Stability against breakup of charges (+4, +3, −3, −3) of masses (3, 3, 1, 1) in a plane

Four point charges move in a continuous plane, with H = Σ pᵢ²/2mᵢ + Σᵢ<ⱼ qᵢqⱼ/rᵢⱼ and ħ = 1. Particles 1 to 4 have charges +4, +3, −3, −3 and masses 3, 3, 1, 1. E is the bottom of the spectrum, at zero total momentum, with identical particles symmetric in space. Labels such as 13 name groups of particles. Is there a bound state, and by how much?

All bounds are rounded outwards (lower ones down, upper ones up), with T and the required −V rounded up. Percentages come from the printed numbers and, except the first trial function's, are rounded down.

By the HVZ theorem the continuum starts at the lowest breakup into two fragments. A trial energy proves binding only against lower bounds on those. A fragment with no attraction counts as 0, and a pair with attraction −g/r and ν = 1/mᵢ + 1/mⱼ has −2g²/ν. Triples are bounded below by a verified local energy (Barta) or by their pairs. Upper bounds come from Gaussians or from their own breakups. Rounded outwards:
13, 14: g = 12, ν = 4/3, energy −216
23, 24: g = 9, ν = 4/3, energy −121.5
123, 124: [−216.38, −216.00], not shown to be below its pair 13
134: [−277.59, −276.19], at least 27% below its pair 13
234: [−136.79, −135.32], at least 11% below its pair 23

The breakups, up to symmetry, are:
fragments | their charges | energy
13 + 24 | +1, 0 | −337.5
134 + 2 | −2, +3 | [−277.59, −276.19]
123 + 4 | +4, −3 | [−216.38, −216.00]
234 + 1 | −3, +4 | [−136.79, −135.32]
12 + 34 | +7, −6 | 0
The lowest is 13 + 24.

A first trial function is exp(−Σ aᵢⱼrᵢⱼ²), with a₁₃ = a₁₄ = 66, a₂₃ = a₂₄ = 22 and the rest zero. Its kinetic energy is Σaν ≈ (2 × 66 × 4/3 + 2 × 22 × 4/3) ≈ 235. Each ⟨1/r⟩ is √(2π/Ω), where Ω is the pair's resistance in a network of conductances aᵢⱼ: Ω₁₂ = 0.03030, Ω₁₃ = Ω₁₄ = 0.01326, Ω₂₃ = Ω₂₄ = 0.02841, Ω₃₄ = 0.02273. The potential energy is 12 × 14.40 − 24 × 21.77 − 18 × 14.87 + 9 × 16.63 ≈ −468. The total, about −233, is 31% short of −337.50.

Sums of such Gaussians, symmetrized and with every aᵢⱼ locally optimized as a random search adds terms, under a growing cap on their widths, give in ball arithmetic the upper bounds U. Margins are relative, and rounded down.
Gaussians | U | margin below −337.50 | seconds
1 | −277 | −18.0% | 0.02
3 | −338 | 0.148% | 0.08
8 | −369 | 9.33% | 0.3
20 | −377.21 | 11.7% | 1.1
60 | −378.72 | 12.2% | 3.0
200 | −378.86 | 12.2% | 12

U first passes −337.50 with three Gaussians. The system is bound, by at least 41.3. A separate splitting of H into triples gives E ≥ −458.4, so the binding energy is at most 121.

In the last trial state (⟨1/r⟩ is rounded so as to raise the energy, and ⟨r⟩ is uncertified):
pairs | qᵢqⱼ | ⟨1/r⟩ | ⟨r⟩ | ⟨r⟩ of the pair alone
12 | +12 | 13.245 | 0.106 | –
13, 14 | −12 | 27.930 | 0.0764 | 0.0556
23, 24 | −9 | 21.052 | 0.0926 | 0.0741
34 | +9 | 14.735 | 0.109 | –
Its potential energy is thus V ≤ −757.70, and its kinetic energy is found to be T ≤ 204.78/m₁ + 107.27/m₂ + 137.43/m₃ + 137.43/m₄. For other masses the same state, best dilated, gives E ≤ −V²/(4T). That proves binding if it's below each breakup whose fragments don't have opposite charges, since a 1/r tail binds any that do. For example:
change | T | E ≤ | those breakups ≥ | verdict
m₁ × 0.8 | 395.95 | −362.4 | −324.8 (13 + 24) | bound
m₁ × 1.25 | 365.23 | −392.9 | −348.9 (13 + 24) | bound
m₂ × 0.8 | 387.82 | −370.0 | −330.4 (13 + 24) | bound
m₂ × 1.25 | 371.73 | −386.1 | −343.9 (13 + 24) | bound
m₃ × 0.8 | 413.24 | −347.3 | −318.4 (14 + 23) | bound
m₃ × 1.25 | 351.40 | −408.4 | −375.7 (13 + 24) | bound
m₃ and m₄ × 0.8 | 447.60 | −320.6 | −284.3 (13 + 24) | bound
m₃ and m₄ × 1.25 | 323.91 | −443.1 | −397.1 (13 + 24) | bound
At the original masses it's enough that −V ≥ 715.19 > √(4 × 378.88 × 337.50). The repulsions add up to at most 291.6 and can only raise thresholds, so they could all be 14% stronger.